Deep tunnelling of CD₃ in dibromo(methyl)silane

The CD₃ group of dibromo(methyl)silane (SMILES C[SiH](Br)Br) turns about its C–Si bond. In cm⁻¹, on 2π-periodic functions,

H = −2.64 d²/dφ² + V, V = 669(1 − cos 3φ)/2 + 4(1 − cos 6φ)/2.

V was fitted to MP2/def2-TZVP energies along a relaxed scan, and F = 2.64 comes from the reduced moment of inertia; the rounded numbers define H.

The ground state, of energy E₀, has period 2π/3. The lowest level whose state gains a phase exp(2πi/3) over that angle lies higher by δ. Bound δ without subtracting two energies. All claims are about this model, not about experiment.

Bounds on E₀, δ and the integrals M and R are rounded outwards (lower ones down, upper ones up), but the tabulated q± and ψ± to the nearest. Ratios, percentages and bounds on δ come from the printed numbers.

Put θ = 3φ, let ψ be the ground state, and write M = ∫ψ² dθ and R = ∫ψ⁻² dθ over one period. Write the other state as fψ, with f(θ + 2π) = exp(2πi/3)f(θ). Then δ = min 23.76∫ψ²|f′|²/∫ψ²|f|². Over any period f changes by √3|f|, so by Cauchy–Schwarz 3|f|² ≤ R∫ψ²|f′|², and δ ≥ 71.28/(MR). Since 4·4 < 669, V rises all the way from θ = 0 to π, and ψ falls. Now try f = 1 + (exp(2πi/3) − 1)t, with t(θ) = R⁻¹∫₀^θ ψ⁻². It has |f|² = 1 − 3t(1 − t), and ψ²t ≤ θ/R up to π, so ∫ψ²|f|² ≥ M − 3π²/R and δ ≤ 71.28/(MR − 3π²).

A rough E₀ is enough. With c = cos θ, exp(2.55c) has local energy 184.0006 − 273.912c + 150.4994c² ≥ 59.3, which is Barta's lower bound. The state cos^10(θ/2) has ⟨c⟩ = 10/11 and energy 23.76·10²/76 + 669/22 + 4·21/(11·12) ≈ 31.26 + 30.41 + 0.64. So 59.3 ≤ E₀ ≤ 62.4.

Start at the barrier top with ψ = 1, ψ′ = 0, and follow ψ″ = qψ, q = (V − E₀)/23.76, into the well. By Sturm's comparison a larger q makes ψ larger. On 4 steps of 45°, use q₊ = (max V − 59.3)/23.76 or q₋ = (min V − 62.4)/23.76, with values of ψ± at each step's end:

θ | V | q₋ | q₊ | ψ₋ | ψ₊
180° to 135° | 669.0 to 573.0 | 21.49 | 25.66 | 19.1 | 26.7
135° to 90° | 573.0 to 338.5 | 11.62 | 21.62 | 327 | 1080
90° to 45° | 338.5 to 100.0 | 1.581 | 11.75 | 1530 | 18700
45° to 0° | 100.0 to 0.0 | −2.626 | 1.712 | held | 89300

The first entries are cosh(4.636π/4) and cosh(5.066π/4). ψ₋ is held constant from the step on which it would turn down, since the true ψ keeps rising. Integrating exactly, M ≤ 2∫ψ₊² ≤ 4.62×10⁹ and R ≤ 2∫ψ₋⁻² ≤ 0.432, which already proves δ ≥ 3.57×10⁻⁸ cm⁻¹. The table refines the steps, and its starred rows use 62.165 ≤ E₀ ≤ 62.168, from 11 plane waves and a Schur complement.

steps | M | R | δ | upper/lower | time
4 | [5020000, 4.62×10⁹] | [0.394, 0.432] | [3.57×10⁻⁸, 3.61×10⁻⁵] | 1000 | 1 ms
20 | [1.20×10⁸, 4.96×10⁸] | [0.3953, 0.3984] | [3.60×10⁻⁷, 1.51×10⁻⁶] | 4.2 | 2 ms
100 | [2.05×10⁸, 2.98×10⁸] | [0.3957, 0.3971] | [6.02×10⁻⁷, 8.79×10⁻⁷] | 1.46 | 9 ms
500 | [2.28×10⁸, 2.69×10⁸] | [0.3958, 0.3970] | [6.67×10⁻⁷, 7.90×10⁻⁷] | 1.18 | 40 ms
2500 | [2.33×10⁸, 2.63×10⁸] | [0.3958, 0.3969] | [6.82×10⁻⁷, 7.73×10⁻⁷] | 1.13 | 200 ms
2500* | [2.349×10⁸, 2.375×10⁸] | [0.396803, 0.396818] | [7.563×10⁻⁷, 7.648×10⁻⁷] | 1.011 | 200 ms
20000* | [2.3601×10⁸, 2.3635×10⁸] | [0.3968091, 0.3968119] | [7.600×10⁻⁷, 7.612×10⁻⁷] | 1.0016 | 1.4 s

At 2500 steps the rough E₀ accounts for 91% of ln(upper/lower). In the end E₀ is known to 0.003 cm⁻¹ and δ to 1.2×10⁻⁹, or 0.16% of itself; subtraction would need both levels to 11 digits (uncertified, it gives 7.6057×10⁻⁷). Half a tunnelling period of the CD₃ group in dibromo(methyl)silane is about 2.2×10⁻⁵ s. Mathieu's deep-well formula 142.56·√(2/π)·s^(3/4)·exp(−4√s), with s = 669/23.76 ≈ 28.1566 and the term 4(1 − cos 6φ)/2 ignored, gives 8.42×10⁻⁷, or 1.11 times the lower bound.

Gaps and ratios use the printed bounds unless stated. Intermediate decimals and uncertified values are each rounded from full precision. The final bounds are the row with 20000 steps, and the worked staircase is the first row.